Spin conditions in density-matrix bounds: thionyl fluoride (SOF₂) with S–F at 3.2 Å, (4e, 4o)

The model geometry is Cs, with these bond lengths in Å: each S–F 1.62; S–O 1.44. Angles: F1–S–F2 93°, F1–S–O 107°. From there S–F1 and S–F2 are set to 3.2 Å, the pieces moving rigidly. H is the Coulomb Hamiltonian of 4 electrons in the 4 natural orbitals of a CASSCF/cc-pVDZ solution, averaged equally over ³A′ and ¹A′, with 19 inner orbitals (13 a′, 6 a″) kept full. This finite model is defined by its integrals in double precision, and its lower bounds say nothing about the continuum.

Orbitals (Cs labels; main atomic weights):
1 (a″): σ(S–F); F 2p 53%, S 3p 30%
2 (a′): mixed; F 2p 52%, S 3p 30%
3 (a′): mixed; F 2p 47%, S 3p 35%
4 (a″): mixed; F 2p 47%, S 3p 36%

The determinant Φ with occupations |2110⟩ and unpaired spins up lies at −670.7460 hartree. E is H's lowest triplet eigenvalue, in millihartree (mEh) from there, and −E will be called the correlation energy. How much does each way of imposing the spin tighten the lower bound, and can the bounds order the triplet and the singlet of this H?

Energy bounds are rounded outwards (lower ones down, upper ones up), unless marked ≈. The gaps and percentages that follow come from the printed numbers, and are rounded up where marked ≤.

⟨H⟩ is linear in the one- and two-electron density matrices (the moments), so its minimum under conditions that every state obeys is a lower bound, here certified in interval arithmetic. The minimizing moments are called the optimum. With annihilators a, occupations n = a†a and their total N, ⟨B†B⟩ ≥ 0 for any linear combination B of monomials aa (D), a†a† (Q) or a†a (G). For aaa (T1) or a†aa (T2), the three-electron terms cancel in ⟨B†B + BB†⟩ ≥ 0. T2′ is ⟨B†B + CC†⟩ ≥ 0, where C is of type a†aa and B adds single annihilators to it.

Full CI (7 ³A′ functions) gives a state Ψ with the leading weights |2110⟩ 0.302, |1201⟩ 0.287, |1021⟩ 0.206, |0112⟩ 0.205 and occupations 1.097, 1.081, 0.919, 0.903. With such a weight, Φ may lie well above the Hartree–Fock determinant, which would make relative gaps look smaller. Ψ proves E ≤ −330.087 and is numerically exact, so a lower bound's gap to that is its own slack. The lowest singlet (¹A′, led by |2200⟩ 0.281, |1111⟩ 0.243) is at most −331.791 and the lowest quintet (⁵A′, led by |1111⟩ 1.00) is at most −327.0.

With only ⟨X(N − 4)⟩ = 0, for X = 1 or a†a, every spin is admitted, so the singlet caps the bound at −331.791. ⟨X(S_z − 1)⟩ = 0 admits every S ≥ 1. ⟨S²⟩ = 2 on spin-averaged moments admits mixtures, such as 2/3 singlet and 1/3 quintet (2/3×0 + 1/3×6 = 2). Those trial states give 2/3×(−331.791) + 1/3×(−327.0) ≈ −330.2, which is below E and caps that bound. One can also fix ⟨S²⟩ together with any S_z of the triplet. In the top component, S_z = 1, which is Ψ's and has 3 ↑ and 1 ↓ electrons, ⟨S₋S₊⟩ = 2 − 1×2 = 0, so ⟨XS₊⟩ = 0 as well.

Lower bounds on E, with gaps over the correlation energy:
imposed | moments | DQG | DQG+T1 | DQG+T1+T2′ | seconds | ⟨S²⟩ at DQG
no spin | 50 | −333.19 (0.94%) | −331.873 (0.54%) | −331.807 (0.52%) | 0.02/0.02/0.06 | 0.02
S², averaged | 50 | −331.667 (0.48%) | −330.288 (0.061%) | −330.268 (0.055%) | 0.02/0.02/0.04 | 2.00
S_z = 1 alone | 110 | −330.088 (≤ 0.00031%) | −330.088 (≤ 0.00031%) | −330.088 (≤ 0.00031%) | 0.02/0.03/0.07 | 2.00
S², S_z = 0 | 110 | −331.666 (0.48%) | −330.288 (0.061%) | −330.268 (0.055%) | 0.03/0.05/0.1 | 2.00
S², S_z = 1, S₊ | 110 | −330.088 (≤ 0.00031%) | −330.088 (≤ 0.00031%) | −330.088 (≤ 0.00031%) | 0.03/0.03/0.07 | 2.00

The top component closes 99.9% of the averaged DQG gap.

With averaged moments, the DQG optimum violates T1, for example on orbitals 1 [σ(S–F)] and 2, 4 [mixed]. Take B₁ = a₄↑a₂↓a₂↑ and B₂ = a₄↑a₁↓a₁↑ (braces are anticommutators).
rounded mean of | averaged Ψ | DQG
{B₁†, B₁} = n₂↑n₂↓n₄↑ + (1−n₂↑)(1−n₂↓)(1−n₄↑) = 1 − n₂↑ − n₂↓ − n₄↑ + n₂↑n₂↓ + n₂↑n₄↑ + n₂↓n₄↑ | 0.246 | 0.072
{B₂†, B₂} = n₁↑n₁↓n₄↑ + (1−n₁↑)(1−n₁↓)(1−n₄↑) | 0.000 | −0.002
{B₁†, B₂} = [n₄↑ + (1−n₄↑)]a†₂↑a†₂↓a₁↓a₁↑ = a†₂↑a†₂↓a₁↓a₁↑ | 0.000 | 0.108
The last column's −0.002 for B₂ is already impossible, and the cross term makes it worse. For B = B₁ − B₂, ⟨B†B + BB†⟩ = 0.072 − 0.002 − 2×0.108 = −0.146, against 0.246 in the averaged Ψ.

With averaged moments, the DQG optimum violates T2, for example on orbitals 1 [σ(S–F)] and 2, 4 [mixed]. Take B₁ = a†₁↓a₄↓a₂↑ and B₂ = a†₂↓a₄↓a₁↑.
rounded mean of | averaged Ψ | DQG
{B₁†, B₁} = (1−n₁↓)n₂↑n₄↓ + n₁↓(1−n₂↑)(1−n₄↓) = n₁↓ − n₁↓n₂↑ − n₁↓n₄↓ + n₂↑n₄↓ | 0.336 | 0.192
{B₂†, B₂} = n₁↑(1−n₂↓)n₄↓ + (1−n₁↑)n₂↓(1−n₄↓) | 0.082 | 0.013
{B₁†, B₂} = −[n₄↓ + (1−n₄↓)]a†₂↑a†₂↓a₁↓a₁↑ = −a†₂↑a†₂↓a₁↓a₁↑ | 0.000 | −0.108
In the last column the cross term's size exceeds the Cauchy–Schwarz limit √(0.192×0.013) = 0.050. For B = B₁ + 2B₂, ⟨B†B + BB†⟩ = 0.192 + 4×0.013 − 4×0.108 = −0.188, against 0.664 in the averaged Ψ.

The singlet is bounded with averaged moments and ⟨S²⟩ = 0. With the top component's bounds and the two trial energies, that encloses its height above the triplet.
conditions | singlet ≥ | at least | at most
DQG | −333.169 | −333.169 − (−330.087) = −3.082 | −331.791 − (−330.088) = −1.703
DQG+T1 | −331.861 | −331.861 − (−330.087) = −1.774 | −331.791 − (−330.088) = −1.703
DQG+T1+T2′ | −331.807 | −331.807 − (−330.087) = −1.720 | −331.791 − (−330.088) = −1.703
DQG proves that the singlet is the lower of the two in these orbitals, and the last rung pins the splitting to a width of 0.017, or 1.0% of the trial energies' difference.